Anticommuting sets for the Majorana–Hubbard model on a ring of eight sites

The γᵢ are Hermitian, with γᵢγⱼ + γⱼγᵢ = 2δᵢⱼ, and act on 16 states, of both fermion parities. A string is a Hermitian product such as iγ₁γ₂, and squares to 1. Enclose the lowest eigenvalue E₀ of
  (a) H = −iγ₁γ₂ − iγ₁γ₈ − iγ₂γ₃ − iγ₃γ₄ − iγ₄γ₅ − iγ₅γ₆ − iγ₆γ₇ − iγ₇γ₈ + 2γ₁γ₂γ₇γ₈ + 2γ₃γ₄γ₅γ₆
  (b) H = iγ₁γ₂ + iγ₁γ₈ + iγ₂γ₃ + iγ₃γ₄ + iγ₄γ₅ + iγ₅γ₆ + iγ₆γ₇ + iγ₇γ₈ + 2γ₁γ₂γ₃γ₈

Bounds are rounded outwards (lower ones down, upper ones up). Percentages come from the rounded numbers as printed.

(a) Giving each term its own lowest eigenvalue, E₀ ≥ −12. These terms anticommute:
  iγ₁γ₂ with iγ₁γ₈, iγ₂γ₃
  iγ₁γ₈ with iγ₇γ₈
  iγ₂γ₃ with iγ₃γ₄, γ₁γ₂γ₇γ₈, γ₃γ₄γ₅γ₆
  iγ₃γ₄ with iγ₄γ₅
  iγ₄γ₅ with iγ₅γ₆
  iγ₅γ₆ with iγ₆γ₇
  iγ₆γ₇ with iγ₇γ₈, γ₁γ₂γ₇γ₈, γ₃γ₄γ₅γ₆
A sum Σ aP of mutually anticommuting strings squares to Σ a², so it is at least −√(Σ a²). Splitting the terms into such groups,
  −iγ₂γ₃ + 2γ₃γ₄γ₅γ₆ ≥ −√(1 + 4) = −√5
  −iγ₄γ₅ − iγ₅γ₆ ≥ −√(1 + 1) = −√2
  −iγ₆γ₇ + 2γ₁γ₂γ₇γ₈ ≥ −√(1 + 4) = −√5
  −iγ₁γ₈ − iγ₇γ₈ ≥ −√(1 + 1) = −√2
  −iγ₁γ₂ − iγ₃γ₄ ≥ −2 (term by term)
and E₀ ≥ −2 − 2√2 − 2√5 ≥ −9.3006.

Putting a = ⟨P⟩ gives Σ⟨P⟩² ≤ 1 on any such set. These inequalities can be added with weights, even where the sets overlap. The weighted sets
  1 × {iγ₃γ₄, iγ₄γ₅}
  1 × {iγ₄γ₅, iγ₅γ₆}
  2 × {iγ₂γ₃, γ₃γ₄γ₅γ₆}
  1 × {iγ₁γ₂, iγ₁γ₈}
  1 × {iγ₁γ₈, iγ₇γ₈}
  2 × {iγ₆γ₇, γ₁γ₂γ₇γ₈}
add up to ⟨iγ₁γ₂⟩² + 2⟨iγ₁γ₈⟩² + 2⟨iγ₂γ₃⟩² + ⟨iγ₃γ₄⟩² + 2⟨iγ₄γ₅⟩² + ⟨iγ₅γ₆⟩² + 2⟨iγ₆γ₇⟩² + ⟨iγ₇γ₈⟩² + 2⟨γ₁γ₂γ₇γ₈⟩² + 2⟨γ₃γ₄γ₅γ₆⟩² ≤ 8. By Cauchy–Schwarz, with each squared coupling divided by its coefficient in that sum,
  ⟨H⟩² ≤ 8·(1 + 1/2 + 1/2 + 1 + 1/2 + 1 + 1/2 + 1 + 4/2 + 4/2) = 80,
so E₀ ≥ −4√5 ≥ −8.9443.

For an upper bound, start from the state with iγ₁γ₂ = iγ₃γ₄ = iγ₅γ₆ = iγ₇γ₈ = 1. With c = cos θ and s = sin θ, U = exp(iθG/2) has U†PU = cP + i·sPG if P anticommutes with G. Apply U in turn for
  G = iγ₃γ₅, c₁ = 15/17, s₁ = −8/17
  G = iγ₂γ₈, c₂ = 15/17, s₂ = 8/17
  G = γ₁γ₃γ₇γ₈, c₃ = 40/41, s₃ = 9/41
  G = γ₃γ₄γ₅γ₇, c₄ = 40/41, s₄ = 9/41
Only products of the fixed strings have nonzero means in the starting state, so ⟨iγ₁γ₂⟩ = c₂c₃ = 600/697, ⟨iγ₁γ₈⟩ = s₂ = 8/17, ⟨iγ₂γ₃⟩ = s₃c₄ − s₁s₂c₃s₄ = 127080/485809, ⟨iγ₃γ₄⟩ = c₁c₃ = 600/697, ⟨iγ₄γ₅⟩ = −s₁ = 8/17, ⟨iγ₅γ₆⟩ = c₁c₄ = 600/697, ⟨iγ₆γ₇⟩ = −s₁s₂s₃c₄ + c₃s₄ = 127080/485809, ⟨iγ₇γ₈⟩ = c₂c₄ = 600/697, ⟨γ₁γ₂γ₇γ₈⟩ = ⟨γ₃γ₄γ₅γ₆⟩ = −c₃c₄ − s₁s₂s₃s₄ = −457216/485809. This gives ⟨H⟩ = −600/697 − 8/17 − 127080/485809 − 600/697 − 8/17 − 600/697 − 127080/485809 − 600/697 + 2·(−457216/485809) + 2·(−457216/485809) ≤ −8.6722.

Hence −8.9443 ≤ E₀ ≤ −8.6722, a gap of 3.1% of the trial energy's depth below the spectrum's mean (at 0). Numerically (uncertified) E₀ ≈ −8.6940, so the lower bound has 92% of the slack. In the numerical ground state the sets have Σ⟨P⟩² ≈ 0.98, 0.98, 0.97, 0.98, 0.98, 0.97. Equality in the bound would need, among other things, ⟨iγ₂γ₃⟩ ≈ 0.45, ⟨iγ₆γ₇⟩ ≈ 0.45 and ⟨iγ₁γ₂⟩ ≈ 0.89, where that state has 0.22, 0.22 and 0.86.

(b) Term by term, E₀ ≥ −10. These terms anticommute:
  iγ₁γ₂ with iγ₁γ₈, iγ₂γ₃
  iγ₁γ₈ with iγ₇γ₈
  iγ₂γ₃ with iγ₃γ₄
  iγ₃γ₄ with iγ₄γ₅, γ₁γ₂γ₃γ₈
  iγ₄γ₅ with iγ₅γ₆
  iγ₅γ₆ with iγ₆γ₇
  iγ₆γ₇ with iγ₇γ₈
  iγ₇γ₈ with γ₁γ₂γ₃γ₈
Grouping the terms,
  iγ₁γ₂ + iγ₂γ₃ ≥ −√(1 + 1) = −√2
  iγ₃γ₄ + iγ₄γ₅ ≥ −√(1 + 1) = −√2
  iγ₅γ₆ + iγ₆γ₇ ≥ −√(1 + 1) = −√2
  2γ₁γ₂γ₃γ₈ + iγ₇γ₈ ≥ −√(4 + 1) = −√5
  iγ₁γ₈ ≥ −1
and E₀ ≥ −1 − 3√2 − √5 ≥ −7.4788.

The weighted sets
  2 × {iγ₁γ₂, iγ₂γ₃}
  1 × {iγ₃γ₄, iγ₄γ₅}
  1 × {iγ₄γ₅, iγ₅γ₆}
  2 × {iγ₅γ₆, iγ₆γ₇}
  1 × {iγ₁γ₂, iγ₁γ₈}
  2 × {iγ₃γ₄, γ₁γ₂γ₃γ₈}
  1 × {iγ₁γ₈, iγ₇γ₈}
  2 × {iγ₇γ₈, γ₁γ₂γ₃γ₈}
add up to 3⟨iγ₁γ₂⟩² + 2⟨iγ₁γ₈⟩² + 2⟨iγ₂γ₃⟩² + 3⟨iγ₃γ₄⟩² + 2⟨iγ₄γ₅⟩² + 3⟨iγ₅γ₆⟩² + 2⟨iγ₆γ₇⟩² + 3⟨iγ₇γ₈⟩² + 4⟨γ₁γ₂γ₃γ₈⟩² ≤ 12. By Cauchy–Schwarz,
  ⟨H⟩² ≤ 12·(1/3 + 1/2 + 1/2 + 1/3 + 1/2 + 1/3 + 1/2 + 1/3 + 4/4) = 52,
so E₀ ≥ −2√13 ≥ −7.2112.

For an upper bound, start from the state with iγ₂γ₃ = iγ₄γ₅ = iγ₆γ₇ = iγ₁γ₈ = −1. Apply U in turn for
  G = iγ₁γ₃, c₁ = 15/17, s₁ = 8/17
  G = iγ₅γ₇, c₂ = 15/17, s₂ = 8/17
  G = γ₁γ₂γ₃γ₇, c₃ = 24/25, s₃ = 7/25
  G = γ₁γ₂γ₄γ₈, c₄ = 24/25, s₄ = −7/25
Then ⟨iγ₁γ₂⟩ = −s₁ = −8/17, ⟨iγ₁γ₈⟩ = −c₁c₃ = −72/85, ⟨iγ₂γ₃⟩ = −c₁c₄ = −72/85, ⟨iγ₃γ₄⟩ = −s₁s₂s₃c₄ + c₃s₄ = −59304/180625, ⟨iγ₄γ₅⟩ = −c₂c₄ = −72/85, ⟨iγ₅γ₆⟩ = −s₂ = −8/17, ⟨iγ₆γ₇⟩ = −c₂c₃ = −72/85, ⟨iγ₇γ₈⟩ = −s₃c₄ + s₁s₂c₃s₄ = −59304/180625, ⟨γ₁γ₂γ₃γ₈⟩ = −c₃c₄ − s₁s₂s₃s₄ = −163328/180625. This gives ⟨H⟩ = −8/17 − 72/85 − 72/85 − 59304/180625 − 72/85 − 8/17 − 72/85 − 59304/180625 + 2·(−163328/180625) ≤ −6.7945.

Hence −7.2112 ≤ E₀ ≤ −6.7945, a gap of 6.1% of the trial energy's depth below the spectrum's mean (at 0). Numerically E₀ ≈ −6.8207, so the lower bound has 94% of the slack. In the ground state the sets have Σ⟨P⟩² ≈ 0.95, 0.79, 0.95, 0.95, 0.95, 0.93, 0.79, 0.93. Equality in the bound would need, among other things, ⟨iγ₃γ₄⟩ ≈ −0.55, ⟨iγ₇γ₈⟩ ≈ −0.55 and ⟨iγ₁γ₂⟩ ≈ −0.55, where that state has −0.34, −0.34 and −0.52.